The anatomy of a DQG certificate for cyanic acid (HOCN) with C–N at 2 Å, (6e, 6o)

The model geometry is planar Cs, with these bond lengths in Å: C–O 1.29; C–N 1.16; O–H 0.96. Angles: O–C–N 180°, H–O–C 112°. From there C–N is set to 2 Å, the pieces moving rigidly. H is the Coulomb Hamiltonian of 6 electrons in the 6 natural orbitals of a ¹A′ CASSCF/cc-pVDZ solution, with 8 inner orbitals (7 a′, 1 a″) kept full. This finite model is defined by its integrals in double precision, and its lower bounds say nothing about the continuum.

Orbitals (Cs labels; main atomic weights):
1 (a′): σ(C–N); C 2s 42%, N 2p 32%
2 (a″): π(C–N); N 2p 70%, C 2p 28%
3 (a′): in-plane π(C–N); N 2p 60%, C 2p 37%
4 (a′): in-plane π*(C–N); C 2p 56%, N 2p 40%
5 (a″): π*(C–O, C–N); C 2p 62%, N 2p 30%
6 (a′): σ*(C–N); N 2p 67%, C 2s 23%

The determinant Φ with occupations |222000⟩ lies at −167.2795 hartree. E is H's lowest singlet eigenvalue, in millihartree (mEh) from there, and −E will be called the correlation energy. Which spin and symmetry blocks of the D, Q and G conditions carry the lower bound, and which squares hold its slack?

Energy bounds are rounded outwards (lower ones down, upper ones up). The gaps and percentages that follow come from the printed numbers, except the channels' shares in Φ and Ψ, which are rounded to add up to 100%.

⟨H⟩ is linear in the one- and two-electron density matrices (the moments), so its minimum under conditions that every state obeys is a lower bound, here certified in interval arithmetic. The minimizing moments are called the optimum. With annihilators a, occupations n = a†a and their total N, ⟨B†B⟩ ≥ 0 for any linear combination B of monomials aa (D), a†a† (Q) or a†a (G). For aaa (T1) or a†aa (T2), the three-electron terms cancel in ⟨B†B + BB†⟩ ≥ 0. T2′ is ⟨B†B + CC†⟩ ≥ 0, where C is of type a†aa and B adds single annihilators to it. The moments are spin-invariant, and obey the sum rules ⟨X(N − 6)⟩ = ⟨XS_z⟩ = 0 for X = 1 or a†a. So the 6 electrons form 6 singlet and 9 triplet pairs, as do the 6 holes. The singlet operators are P(p,q) = (a_p↑a_q↓ + a_q↑a_p↓)/√2, P(p,p) = a_p↑a_p↓ and C(p,q) = (a†_p↑a_q↑ + a†_p↓a_q↓)/√2, and the triplets are represented by R(p,q) = a_p↑a_q↑ and M(p,q) = a†_p↑a_q↓. Each condition thus splits into a singlet and a triplet channel, which are matrices with a row for each operator.

Full CI (95 ¹A′ functions) gives a state Ψ with the leading weights |222000⟩ 0.608, |220200⟩ 0.094, |211110⟩ 0.061, |202020⟩ 0.049, |112011⟩ 0.043, |121101⟩ 0.041 and occupations 1.792, 1.675, 1.588, 0.410, 0.319, 0.216. Ψ proves E ≤ −294.49 and is numerically exact, so a lower bound's gap to that is its own slack. DQG gives E ≥ −319.3 in 0.1 s, a gap of 24.81 mEh, or 8.4% of the correlation energy.

The multipliers found write H − L = Σ w B†B, with L the bound and w ≥ 0 in mEh, up to the sum rules and the spin average. So in Φ the squares add up to −L = 319.3 mEh. These are the largest, with the leading terms of each normalized B (all such details are uncertified).
block | terms of B that annihilate Φ | its other terms | w | ⟨B†B⟩ in Φ | product
G singlet A′ | 0.51 C(1,6) − 0.46 C(3,4) − 0.45 C(2,5) + … | −0.32 C(4,3) − 0.29 C(5,2) + 0.22 C(6,1) + 0.15 C(1,1) − 0.13 C(2,2) + … | 992 | 0.24 | 238
Q singlet A′ | 0.86 P†(1,1) + 0.26 P†(3,3) + 0.23 P†(2,2) + … | 0.19 P†(4,4) + 0.18 P†(6,6) + 0.17 P†(5,5) + … | 149 | 0.098 | 14.6
D singlet A′ | 0.57 P(5,5) + 0.57 P(4,4) + 0.32 P(6,6) + … | 0.27 P(3,3) + 0.22 P(2,2) + 0.15 P(1,1) + … | 104 | 0.14 | 14.6
That is 84% of the sum.

In Ψ they add up to the gap, and the bound would be exact if every B annihilated Ψ. These are the largest there.
block | terms of B that annihilate Φ | its other terms | w | ⟨B†B⟩ in Ψ | product
G singlet A′ | 0.51 C(1,6) − 0.46 C(3,4) − 0.45 C(2,5) + … | −0.32 C(4,3) − 0.29 C(5,2) + 0.22 C(6,1) + 0.15 C(1,1) − 0.13 C(2,2) + … | 992 | 0.0058 | 5.75
G singlet A″ | 0.57 C(1,5) + 0.47 C(1,2) − 0.40 C(2,6) + … | 0.09 C(5,1) − 0.06 C(6,2) + 0.02 C(4,2) + … | 64.8 | 0.031 | 2.01
Q triplet A′ | 0.87 R†(1,6) − 0.35 R†(3,4) − 0.35 R†(2,5) + … | none above 0.01 | 126 | 0.015 | 1.89
G triplet A″ | 0.71 M(3,5) − 0.63 M(2,4) + 0.16 M(4,5) + … | −0.13 M(4,2) + 0.12 M(5,3) + … | 63.8 | 0.029 | 1.85
That is 46% of the sum.

Each channel's share of those two sums, over all its squares before rounding, and the bound without it:
channel | rows | in Φ | in Ψ | E ≥ without it | factor on the gap
D singlet | 21 | 9% | 7% | −324.6 | ×1.21
D triplet | 15 | < 1% | < 1% | −319.3 | ×1.00
Q singlet | 21 | 10% | 8% | −328.2 | ×1.36
Q triplet | 15 | < 1% | 7% | −319.9 | ×1.02
G singlet | 36 | 77% | 58% | −1787 | ×60.2
G triplet | 36 | 4% | 20% | −329.4 | ×1.41

Without the G singlet, the optimum violates G, for example on orbitals 1 [σ(C–N)], 3 [in-plane π(C–N)], 4 [in-plane π*(C–N)] and 6 [σ*(C–N)]. Take B₁ = a†₆↑a₁↑, B₂ = a†₃↑a₄↑ and B₃ = a†₃↓a₄↓.
rounded mean of | Ψ | optimum
B₁†B₁ = n₁↑(1−n₆↑) = n₁↑ − n₁↑n₆↑ | 0.863 | 0.602
B₂†B₂ = (1−n₃↑)n₄↑ = n₄↑ − n₃↑n₄↑ | 0.171 | 0.392
B₃†B₃ = (1−n₃↓)n₄↓ = n₄↓ − n₃↓n₄↓ | 0.171 | 0.392
B₁†B₂ = a†₁↑a₆↑a†₃↑a₄↑ = −a†₁↑a†₃↑a₆↑a₄↑ | 0.006 | 0.483
B₁†B₃ = a†₁↑a₆↑a†₃↓a₄↓ = −a†₁↑a†₃↓a₆↑a₄↓ | 0.118 | 0.482
B₂†B₃ = a†₄↑a₃↑a†₃↓a₄↓ = −a†₃↓a†₄↑a₄↓a₃↑ | 0.000 | 0.015
For B = B₁ − B₂ − B₃, the last column gives ⟨B†B⟩ = 0.602 + 0.392 + 0.392 − 2×0.483 − 2×0.482 + 2×0.015 = −0.514, against 0.957 in Ψ.

Without the G triplet, the optimum violates G, for example on orbitals 2 [π(C–N)] and 3 [in-plane π(C–N)]. Take B₁ = a†₃↑a₃↓ and B₂ = a†₂↑a₂↓.
rounded mean of | Ψ | optimum
B₁†B₁ = (1−n₃↑)n₃↓ = n₃↓ − n₃↑n₃↓ | 0.064 | 0.042
B₂†B₂ = (1−n₂↑)n₂↓ = n₂↓ − n₂↑n₂↓ | 0.069 | 0.042
B₁†B₂ = a†₃↓a₃↑a†₂↑a₂↓ = a†₂↑a†₃↓a₃↑a₂↓ | −0.032 | −0.056
In the last column the cross term's size exceeds the Cauchy–Schwarz limit √(0.042×0.042) = 0.042. For B = B₁ + B₂, ⟨B†B⟩ = 0.042 + 0.042 − 2×0.056 = −0.028, against 0.069 in Ψ.

Without the Q singlet, the optimum violates Q, for example on orbitals 2 [π(C–N)], 3 [in-plane π(C–N)] and 4 [in-plane π*(C–N)]. Take B₁ = a†₄↑a†₄↓, B₂ = a†₃↑a†₃↓ and B₃ = a†₂↑a†₂↓.
rounded mean of | Ψ | optimum
B₁†B₁ = (1−n₄↑)(1−n₄↓) = 1 − n₄↑ − n₄↓ + n₄↑n₄↓ | 0.731 | 0.723
B₂†B₂ = (1−n₃↑)(1−n₃↓) = 1 − n₃↑ − n₃↓ + n₃↑n₃↓ | 0.142 | 0.116
B₃†B₃ = (1−n₂↑)(1−n₂↓) = 1 − n₂↑ − n₂↓ + n₂↑n₂↓ | 0.093 | 0.063
B₁†B₂ = a₄↓a₄↑a†₃↑a†₃↓ = a†₃↑a†₃↓a₄↓a₄↑ | −0.306 | −0.305
B₁†B₃ = a₄↓a₄↑a†₂↑a†₂↓ = a†₂↑a†₂↓a₄↓a₄↑ | −0.017 | −0.026
B₂†B₃ = a₃↓a₃↑a†₂↑a†₂↓ = a†₂↑a†₂↓a₃↓a₃↑ | 0.012 | −0.081
For B = B₁ + 2B₂ + B₃, the last column gives ⟨B†B⟩ = 0.723 + 4×0.116 + 0.063 − 4×0.305 − 2×0.026 − 4×0.081 = −0.346, against 0.182 in Ψ.

Without the D singlet, the optimum violates D, for example on orbitals 2 [π(C–N)] and 5 [π*(C–O, C–N)]. Take B₁ = a₂↓a₂↑ and B₂ = a₅↓a₅↑.
rounded mean of | Ψ | optimum
B₁†B₁ = n₂↑n₂↓ | 0.768 | 0.740
B₂†B₂ = n₅↑n₅↓ | 0.090 | 0.041
B₁†B₂ = a†₂↑a†₂↓a₅↓a₅↑ | −0.236 | −0.241
In the last column the cross term's size exceeds the Cauchy–Schwarz limit √(0.740×0.041) = 0.174. For B = B₁ + 3B₂, ⟨B†B⟩ = 0.740 + 9×0.041 − 6×0.241 = −0.337, against 0.162 in Ψ.

Dropping a single symmetry block of G gives these lower bounds, and factors on the gap.
symmetry | rows | singlet | triplet
A′ | 20 | −1787 (×60.2) | −328.5 (×1.37)
A″ | 16 | −329.9 (×1.43) | −321.2 (×1.08)

Adding three-index channels to DQG, one at a time:
added | rows | E ≥ | gap closed | seconds
T1 doublet | 70 | −309.38 | 40% | 0.1
T1 quartet | 20 | −316.5 | 11% | 0.06
T2′ doublet | 222 | −300.67 | 75% | 0.4
T2′ quartet | 90 | −309.91 | 38% | 0.1
all four | 402 | −300.67 | 75% | 0.5